Weighted clusters for the transverse-field Ising ferromagnet on a 2/7-depleted simple cubic lattice, J = (−0.5, −1, −0.2, −1), h = 2

Spins 1/2 with Pauli matrices X, Y, Z sit on an infinite simple cubic lattice with 2/7 of its sites removed. Its 3D cell has five sites (A1, A2, B1, B2, C), and B2(1,0,0) is B2 shifted by (1,0,0) cells. Each cell's ten bonds form four symmetry classes:
class 1, J₁ = −0.5: A1–B2, A1–B2(1,0,0), A2–B1, A2–B1(−1,0,0) (making chains)
class 2, J₂ = −1: A1–A2(0,−1,0), A1–A2(1,−1,0) (making chains)
class 3, J₃ = −0.2: B1–C, B2–C(0,−1,1) (making three-site paths)
class 4, J₄ = −1: A1–B1, A2–B2 (making dimers)
H = Σ J ZᵢZⱼ − h Σ Xᵢ counts each bond once, with h = 2. Bound the ground-state energy per site, e.

Bounds are rounded outwards (lower ones down, upper ones up). Unless stated otherwise, gaps and percentages come from the printed numbers.

Let z₁, z₂, z₃, z₄ be the means of ⟨ZZ⟩ over each class and x(A), x(B), x(C) those of ⟨X⟩ over each letter's sites. Then e = −0.4 z₁ − 0.4 z₂ − 0.08 z₃ − 0.4 z₄ − 0.8 x(A) − 0.8 x(B) − 0.4 x(C). A site's X term anticommutes with its half of its bonds, of norm 2 at an A site, 1.1 at a B site and 0.2 at a C site. Their squares add, so e ≥ −(2/5)√(2² + 2²) − (2/5)√(2² + 1.1²) − (1/5)√(2² + 0.2²) ≥ −2.4464.

Any state bounds e from above. These repeat a unit along the given cell vectors, perhaps with commuting or disjoint gates on top, so that interval arithmetic can evaluate them on the infinite lattice.
optimized unit | repeated by | e ≤
five unentangled spins | (1,0,0) (0,1,0) (0,0,1) | −2.1647
five spins with 10 commuting gates exp(−iθSᶻSᶻ), one a bond, in local axes | (1,0,0) (0,1,0) (0,0,1) | −2.1821
one 15-site cluster | (2,−1,0) (1,1,0) (1,0,1) | −2.1787
one 15-site cluster joined by three 4-site and one 2-site gate | (2,−1,0) (1,1,0) (1,−1,1) | −2.1829

For Anderson's cluster bound, spread one cell's total couplings, −2 for z₁, −2 for z₂, −0.4 for z₃, −2 for z₄, −4 for x(A), −4 for x(B) and −2 for x(C), over the matching terms in a cluster, to make an operator W. Averaged over its symmetry copies, ⟨W⟩ = 5e in the ground state, so e ≥ λ/5 for its lowest eigenvalue λ. The weights can be tuned, and other terms added with weights that cancel over equivalent places, since neither changes that average. These are five of 35 clusters tried with tuned weights, each the best trade-off of bound and simplicity in its size range, except IV, picked as a weaker contrast:
I, B1 with its four neighbours and three further sites: B1, A1, C, A2, A2(1,0,0), A1(0,1,0), A2(0,−1,0), A2(1,−1,0)
II, B1 with its four neighbours and five further sites: B1, A1, C, A2, A2(1,0,0), A1(0,1,0), B2, B2(1,0,0), A2(0,−1,0), A2(1,−1,0)
III, A1 with its five neighbours and five further sites: A1, B1, C, A2(0,−1,0), A2(1,−1,0), B2, B2(1,0,0), A1(1,0,0), A1(−1,0,0), A2, A2(1,0,0)
IV, C with its two neighbours and eight further sites: C, B1, B2(0,1,−1), A1, A2(0,1,−1), A2, A2(1,0,0), A1(0,1,−1), A1(−1,1,−1), A1(0,1,0), A2(0,0,−1)
V, A1 with its five neighbours and seven further sites: A1, B1, A2(0,−1,0), A2(1,−1,0), B1(0,−1,0), C, B2, B2(1,0,0), A1(1,0,0), A1(−1,0,0), A2, A2(1,0,0), A1(0,1,0)

The table has certified lower bounds on e, with the number of free weights in brackets. The gap is from a row's best bound to the best trial state's energy, relative to that energy's magnitude, 2.1829.
cluster | sites | bonds by class | equal weights | tuned weights | added pair terms | added three-site terms | gap | seconds
I | 8 | 2+4+1+1 | −2.2552 | −2.2214 (4) | −2.2199 (12) | −2.2197 (31) | 1.7% | 0.5
II | 10 | 4+4+1+3 | −2.2499 | −2.2092 (7) | −2.2063 (25) | −2.2061 (100) | 1.1% | 11
III | 11 | 6+4+1+3 | −2.2388 | −2.2051 (8) | −2.1997 (28) | not run | 0.77% | 2
IV | 11 | 4+4+2+2 | −2.2561 | −2.2510 (2) | none free | none free | 3.1% | 0.8
V | 13 | 8+6+1+3 | −2.2404 | −2.2019 (12) | −2.1960 (54) | not run | 0.60% | 33
On V, tuned weights close 67% of the gap from −2.2404 and added pair terms 10%. The 10 sites of II beat the 11 of IV by 0.0449.

Number the sites of III from 1 to 11. Each row's terms share its weight evenly.
for | terms | equal weight | mean in a ground state of that W | tuned weight
z₁ | 1–6, 1–7 | −2/3 | 0.421 | −1
z₁ | 2–10, 2–11 | −2/3 | 0.364 | −0.8
z₁ | 6–9, 7–8 | −2/3 | 0.356 | −0.2
z₂ | 1–4, 1–5 | −1 | 0.612 | −1.7
z₂ | 4–9, 5–8 | −1 | 0.536 | −0.3
z₃ | 2–3 | −0.4 | 0.136 | −0.4
z₄ | 1–2 | −2/3 | 0.509 | −1.5
z₄ | 6–10, 7–11 | −4/3 | 0.443 | −0.5
x(A) | 1 | −4/7 | 0.550 | −2.3
x(A) | 4, 5 | −8/7 | 0.712 | −1
x(A) | 8, 9 | −8/7 | 0.797 | −0.2
x(A) | 10, 11 | −8/7 | 0.818 | −0.5
x(B) | 2 | −4/3 | 0.823 | −2.3
x(B) | 6, 7 | −8/3 | 0.843 | −1.7
x(C) | 3 | −2 | 0.990 | −2
Equal weights let x(A) be 0.550 on site 1 but 0.818 on the equivalent site 10. Tuning gives these two terms the weights −2.3 and −0.25, and both means become 0.702 in a mixture of the tuned W's lowest states. With these rounded weights, interval Cholesky factorization proves W ≥ −11.0275, so e ≥ −2.2055. The table's −2.2051 comes from a separate certificate, with the weights tuned to seven decimals.

That optimum still tells apart operators that the lattice makes equivalent. Added terms equalize the sets (a), (b) and (c) in turn, each the best of up to four tried, using six of the 20 further free weights.
set | added terms | mean just before its turn | weight
(a) | Z₁Z₈, Z₁Z₉ | 0.468 | −0.81
(a) | Z₄Z₅ | 0.531 | 0.57
(a) | Z₁₀Z₁₁ | 0.528 | 0.24
(b) | Y₁Y₈, Y₁Y₉ | −0.033 | −0.25
(b) | Y₄Y₅ | 0.004 | 0.21
(b) | Y₁₀Y₁₁ | −0.014 | 0.04
(c) | Y₁Y₆, Y₁Y₇ | −0.076 | 0.12
(c) | Y₂Y₁₀, Y₂Y₁₁ | −0.088 | −0.41
(c) | Y₇Y₈, Y₆Y₉ | −0.057 | 0.29
The 15 earlier weights are now −0.83, −1.6, 0.43, −2, 0, −0.4, −1.85, −0.15, −3.11, −0.32, −0.22, −0.35, −3.51, −0.49, −2. With this rounding, W ≥ −11.0025, so e ≥ −2.2005, a gain of 0.005. With unrounded weights, the three steps bring 51%, 24% and 25% of the gain. The table's −2.1997 comes from a separate certificate, with all 28 free weights tuned to seven decimals.

The best lower bound is the table's entry for V with added pair terms, whose certificate isn't printed. So −2.1960 ≤ e ≤ −2.1829, which is 0.0182 to 0.0313 below the unentangled state's −2.1647. Quantum Monte Carlo on 960 sites at temperature 1/10 gives an uncertified −2.1852 ± 0.0006.
uncertified mean | optimum of cluster V | best trial state | difference × coefficient in e
z₁ | 0.4268 | 0.4750 | −0.0193
z₂ | 0.5584 | 0.6214 | −0.0252
z₃ | 0.1066 | 0.0928 | 0.0011
z₄ | 0.4737 | 0.5130 | −0.0157
x(A) | 0.6857 | 0.6226 | 0.0505
x(B) | 0.8228 | 0.7960 | 0.0214
x(C) | 0.9924 | 0.9921 | 0.0001
The last column adds up to 0.0129, which differs from cluster V's gap of 0.0131 owing to rounding.

Retuning cluster III, without added terms, at other values of h gives these bounds, beside some of its uncertified means:
h | e ≥ | x(A) | x(B) | x(C)
0.5 | −1.3642 | 0.13 | 0.23 | 0.79
1 | −1.5618 | 0.27 | 0.46 | 0.94
1.5 | −1.8414 | 0.46 | 0.66 | 0.98
2.5 | −2.6394 | 0.86 | 0.92 | 1.00
3 | −3.1064 | 0.92 | 0.96 | 1.00
4 | −4.0734 | 0.96 | 0.98 | 1.00
Used as a trial state at another h, the original ground state has energy e + (−0.4 x(A) − 0.4 x(B) − 0.2 x(C))(h − 2), which can't be below that row's bound. Since e ≤ −2.1829, h = 2.5 gives 0.4 x(A) + 0.4 x(B) + 0.2 x(C) ≤ (−2.6394 + 2.1829)/(−0.5) ≤ 0.913 and h = 1.5 gives 0.4 x(A) + 0.4 x(B) + 0.2 x(C) ≥ (−1.8414 + 2.1829)/0.5 ≥ 0.683.